Ternary alloy on the square-octagon lattice: how to share the energy among clusters

The infinite square-octagon lattice consists of the integer points (x, y) with exactly one coordinate divisible by 3, with metric R² = x² + y². Each site holds an atom X, Y or Z. An X or Y has the energy −μ, and a pair of them has V, labelled by its symmetry class and species. Z has no energy.

class | R² | example | pairs per site
1 | 1 | (1,0) to (2,0) | 1/2
2 | 2 | (1,0) to (0,1) | 1

Bound the ground-state energy per site, E₀, for (V₁_XX, V₁_YY, V₁_XY, V₂_XX, V₂_YY, V₂_XY, μ_X, μ_Y) = (5, 4, −3, −1, 4, 1, 2, 2), (5, 2, 1, −1, 1, 1, 2, 1) and (6, −2, 3, −1, 3, 2, 3, 4).

With θ and P the fractions of sites and of ordered pairs that hold those species, the energy per site is E = (1/2)V₁_XX P₁_XX + (1/2)V₁_YY P₁_YY + V₁_XY P₁_XY + V₂_XX P₂_XX + V₂_YY P₂_YY + 2V₂_XY P₂_XY − μ_X θ_X − μ_Y θ_Y. If a cluster's energy ε averages to E over its symmetry images, then E₀ ≥ min ε. Equal shares divide each coefficient by the number of such terms in the cluster. Optimized shares, from a linear program, move weight between terms that are congruent under the lattice's symmetries. Consistent marginals also allow differences of congruent products that are not in H, which average to zero too. Every bound is checked exactly on all states. The clusters need not be nested, and a site's letter also stands for its value.

sites | cluster | terms in θ_X, θ_Y, P₁_XX, P₁_YY, P₁_XY, P₂_XX, P₂_YY, P₂_XY | states up to symmetry
4 | a (0,−1), b (1,0), c (2,0), d (0,1) | 4, 4, 1, 1, 2, 2, 2, 4 | 54
5 | a (0,−1), b (−1,0), c (1,0), d (2,0), e (0,1) | 5, 5, 1, 1, 2, 4, 4, 8 | 162
8 | a (1,0), b (2,0), c (0,1), d (3,1), e (0,2), f (3,2), g (1,3), k (2,3) | 8, 8, 4, 4, 8, 4, 4, 8 | 873

For (5, 4, −3, −1, 4, 1, 2, 2), take species Y where 3x + y ≡ 0 mod 6; species Z for 2, 4; otherwise species X (8-site cell). Its moments (θ_X, θ_Y, P₁_XX, P₁_YY, P₁_XY, P₂_XX, P₂_YY, P₂_XY) are (1/2, 1/4, 0, 0, 1/4, 1/2, 0, 0), so E₀ ≤ −11/4. The table gives a lowest state of each cluster under equal shares, and its lower bounds. Gaps, in brackets, are relative to the ordering energy (a uniformly random configuration’s energy minus this one’s), −11/18 + 11/4 = 77/36. Consistent marginals gain nothing over optimized shares on these clusters. An entry “same” repeats the bound to its left.

sites | lowest state | equal | optimized
4 | XXYX | −9/2 (82%) | −11/4
5 | XXXYX | −9/2 (82%) | −11/4
8 | ZXYXXZXY | −11/4 | same

So E₀ = −11/4. On 4 sites equal shares pick XXYX, which, averaged over the cluster's symmetries, gives ⟨cʸ⟩ = 1 but ⟨aʸ⟩ = 0 (aˣ is 1 if a holds X, and otherwise 0), although these are congruent.

For (5, 2, 1, −1, 1, 1, 2, 1), take the structure found for (5, 4, −3, −1, 4, 1, 2, 2). Its moments are (1/2, 1/4, 0, 0, 1/4, 1/2, 0, 0), so E₀ ≤ −3/2. Gaps, in brackets, are relative to the ordering energy, −5/18 + 3/2 = 11/9. Consistent marginals gain nothing over optimized shares on these clusters.

sites | lowest state | equal | optimized
4 | XXZX | −5/2 (82%) | −3/2
5 | XXXZX | −13/5 (90%) | −3/2
8 | ZXZXXZXZ | −3/2 | same

So E₀ = −3/2. On 4 sites equal shares pick XXZX, which gives ⟨cˣ⟩ = 0 but ⟨aˣ⟩ = 1.

For (6, −2, 3, −1, 3, 2, 3, 4), take species X at (0,−1), (−1,0), (1,0), (0,1); species Z at (2,0), (4,0), (0,2), (0,4), (3,4); otherwise species Y, with periods (6,0), (0,6) (16-site cell). Its moments are (1/4, 7/16, 0, 3/8, 0, 1/4, 1/8, 0), so E₀ ≤ −11/4. Gaps, in brackets, are relative to the ordering energy, −10/9 + 11/4 = 59/36. Consistent marginals gain nothing over optimized shares on these clusters.

sites | lowest state | equal | optimized
4 | XXZX | −13/4 (31%) | −3 (15%)
5 | XXYYX | −39/10 (70%) | −3 (15%)
8 | ZXYXZZYY | −11/4 | same

So E₀ = −11/4.

The linear programs for the two largest clusters took 0.07 s on 5 sites and 0.2 s on 8 sites.